Borromean windows of AAABB and its parts, in Gaussian wells

Particles move in the three-dimensional continuum at zero total momentum, with H = Σkᵢpᵢ² + gΣxᵢⱼ v(rᵢⱼ), p = −i∇ and v(r) = −exp(−r²). Here k = ħ²/2m is 1 for A and 1 for B, and x is 0.5 for AA, 1 for AB and 0.5 for BB. Like particles are bosons. For AAA, AAB, ABB, AAAB, AABB and AAABB, numbered as written, bound the critical g above which H has negative spectrum. Which can be bound while none of their parts is?

Bounds are rounded outwards (lower ones down, upper ones up), which can only narrow a proved window. The table's ratios come from the printed bounds, and are also rounded outwards.

Counting nodes at zero energy shows that p² + gv first binds at g₀ ∈ [2.684, 2.6841]. So a pair binds at g₀(kᵢ + kⱼ)/x, which is in [10.736, 10.737] for AA, [5.368, 5.369] for AB and [10.736, 10.737] for BB.
If the kinetic energy T is at least Σaᵢⱼpᵢⱼ², with each pᵢⱼ conjugate to rᵢⱼ, then H ≥ 0 for g ≤ g₀ min(a/x). The naive shares (kᵢ + kⱼ)/(number of bodies − 1) drop each pair's overall motion, and Hall and Post's (kᵢ + kⱼ)(mᵢ + mⱼ)/Σm do not. Better still, take a simplex with squared edges Dᵢⱼ, put (Dⱼₗ − Dᵢₗ)/2Dᵢⱼ of each spectator's pₗ into pᵢⱼ, match T whenever pᵢ = −pⱼ and the rest vanish, and tune D until a is nearly proportional to x. Shares and their equations are exact rationals, used unrounded, and decimals of a/x are rounded down. In the other direction, a trial state has negative energy above g = ⟨T⟩/⟨−Σxv⟩.

AAA. For AA, the naive a/x = 2 gives 5.368, and Hall and Post's 8/3 gives 7.157. A Gaussian with ⟨r²⟩ ≈ 3.00 has ⟨T⟩ ≤ 3.001 and ⟨Σxv⟩ ≤ −0.2886, so its energy is negative from g = 10.399.

AAB. For AA and AB, the naive a/x = (2, 1) gives 2.684, and Hall and Post's (8/3, 4/3) gives 3.578. Edges D₁₂ = 26 and D₁₃ = 21 give p₁₂ = (p₁ − p₂)/2 and p₁₃ = (p₁ − p₃)/2 − (5/42)p₂. Matching needs
a₁₂ + (338/441) a₁₃ = 2
(1/4) a₁₂ + (505/441) a₁₃ = 2
so T = (668/841) p₁₂² + (1323/841) (p₁₃² + p₂₃²). Now a/x ≥ (1.588, 1.573), and nothing binds up to 4.221. A Gaussian with ⟨r²⟩ ≈ (3.56, 2.90) has ⟨T⟩ ≤ 2.943 and ⟨Σxv⟩ ≤ −0.4786, so its energy is negative from g = 6.150.

ABB. For AB and BB, the naive a/x = (1, 2) gives 2.684, and Hall and Post's (4/3, 8/3) gives 3.578. Edges D₁₂ = 21 and D₂₃ = 26 give p₁₂ = (p₁ − p₂)/2 + (5/42)p₃ and p₂₃ = (p₂ − p₃)/2. Matching needs
(505/441) a₁₂ + (1/4) a₂₃ = 2
(338/441) a₁₂ + a₂₃ = 2
so T = (1323/841) (p₁₂² + p₁₃²) + (668/841) p₂₃². Now a/x ≥ (1.573, 1.588), and nothing binds up to 4.221. A Gaussian with ⟨r²⟩ ≈ (2.90, 3.56) has ⟨T⟩ ≤ 2.943 and ⟨Σxv⟩ ≤ −0.4786, so its energy is negative from g = 6.150.

AAAB. For AA and AB, the naive a/x = (4/3, 2/3) gives 1.789, and Hall and Post's (2, 1) gives 2.684. Edges D₁₂ = 5 and D₁₄ = 4 give p₁₂ = (p₁ − p₂)/2 and p₁₄ = (p₁ − p₄)/2 − (1/8)(p₂ + p₃). Matching needs
(3/2) a₁₂ + (25/32) a₁₄ = 2
(1/2) a₁₂ + (41/32) a₁₄ = 2
so T = (32/49) (p₁₂² + p₁₃² + p₂₃²) + (64/49) (p₁₄² + p₂₄² + p₃₄²). Now a/x ≥ (64/49, 64/49), and nothing binds up to 3.505. A Gaussian with ⟨r²⟩ ≈ (3.49, 2.83) has ⟨T⟩ ≤ 4.381 and ⟨Σxv⟩ ≤ −0.8592, so its energy is negative from g = 5.099.

AABB. For AA, AB and BB, the naive a/x = (4/3, 2/3, 4/3) gives 1.789, and Hall and Post's (2, 1, 2) gives 2.684. Edges D₁₂ = 26, D₁₃ = 24 and D₃₄ = 26 give p₁₂ = (p₁ − p₂)/2, p₁₃ = (p₁ − p₃)/2 − (1/24)p₂ + (1/24)p₄ and p₃₄ = (p₃ − p₄)/2. Matching needs
a₁₂ + (169/144) a₁₃ = 2
(1/4) a₁₂ + (137/96) a₁₃ + (1/4) a₃₄ = 2
(169/144) a₁₃ + a₃₄ = 2
so T = (73/121) p₁₂² + (144/121) (p₁₃² + p₁₄² + p₂₃² + p₂₄²) + (73/121) p₃₄². Now a/x ≥ (1.206, 1.190, 1.206), and nothing binds up to 3.193. A Gaussian with ⟨r²⟩ ≈ (3.20, 2.96, 3.20) has ⟨T⟩ ≤ 4.472 and ⟨Σxv⟩ ≤ −0.9614, so its energy is negative from g = 4.652.

AAABB. For AA, AB and BB, the naive a/x = (1, 1/2, 1) gives 1.342, and Hall and Post's (8/5, 4/5, 8/5) gives 2.147. Edges D₁₂ = 71, D₁₄ = 63 and D₄₅ = 63 give p₁₂ = (p₁ − p₂)/2, p₁₄ = (p₁ − p₄)/2 − (4/63)(p₂ + p₃) and p₄₅ = (p₄ − p₅)/2. Matching needs
(3/2) a₁₂ + 1.2701 a₁₄ ≈ 2
(1/2) a₁₂ + 1.6391 a₁₄ + (1/4) a₄₅ ≈ 2
(3/2) a₁₄ + a₄₅ = 2
so T ≈ 0.4941 (p₁₂² + p₁₃² + p₂₃²) + 0.9911 (p₁₄² + p₁₅² + p₂₄² + p₂₅² + p₃₄² + p₃₅²) + 0.5133 p₄₅². Now a/x ≥ (0.9882, 0.9911, 1.026), and nothing binds up to 2.652. A Gaussian with ⟨r²⟩ ≈ (3.29, 2.94, 2.97) has ⟨T⟩ ≤ 5.951 and ⟨Σxv⟩ ≤ −1.537, so its energy is negative from g = 3.872.

Sums of correlated Gaussians (their number and time in brackets) give upper bounds. The last column is the critical g relative to the g at which one of the cluster's pairs first binds, so it is at most 1.
cluster | critical g ≥ | ≤, small basis | ≤, large basis | ratio
AAA | 7.157 | 8.531 (8, 0.2 s) | 8.523 (32, 2.1 s) | [0.666, 0.794]
AAB | 4.221 | 4.964 (8, 0.1 s) | 4.937 (32, 1.2 s) | [0.786, 0.920]
ABB | 4.221 | 4.964 (8, 0.1 s) | 4.937 (32, 0.8 s) | [0.786, 0.920]
AAAB | 3.505 | 4.386 (6, 0.2 s) | 4.359 (28, 3.8 s) | [0.652, 0.813]
AABB | 3.193 | 4.023 (10, 0.3 s) | 4.010 (48, 8.4 s) | [0.594, 0.748]
AAABB | 2.652 | 3.455 (6, 0.7 s) | 3.439 (28, 12 s) | [0.493, 0.641]
AAA is bound with no bound part for 8.523 < g ≤ 10.736. AAB is bound with no bound part for 4.937 < g ≤ 5.368. ABB is bound with no bound part for 4.937 < g ≤ 5.368. AAAB has negative spectrum before any pair does, but AAB is only excluded up to 4.221, so which of them binds first is undecided. AABB is bound with no bound part for 4.010 < g ≤ 4.221. AAABB has negative spectrum before any pair does, but AABB is only excluded up to 3.193, so which of them binds first is undecided.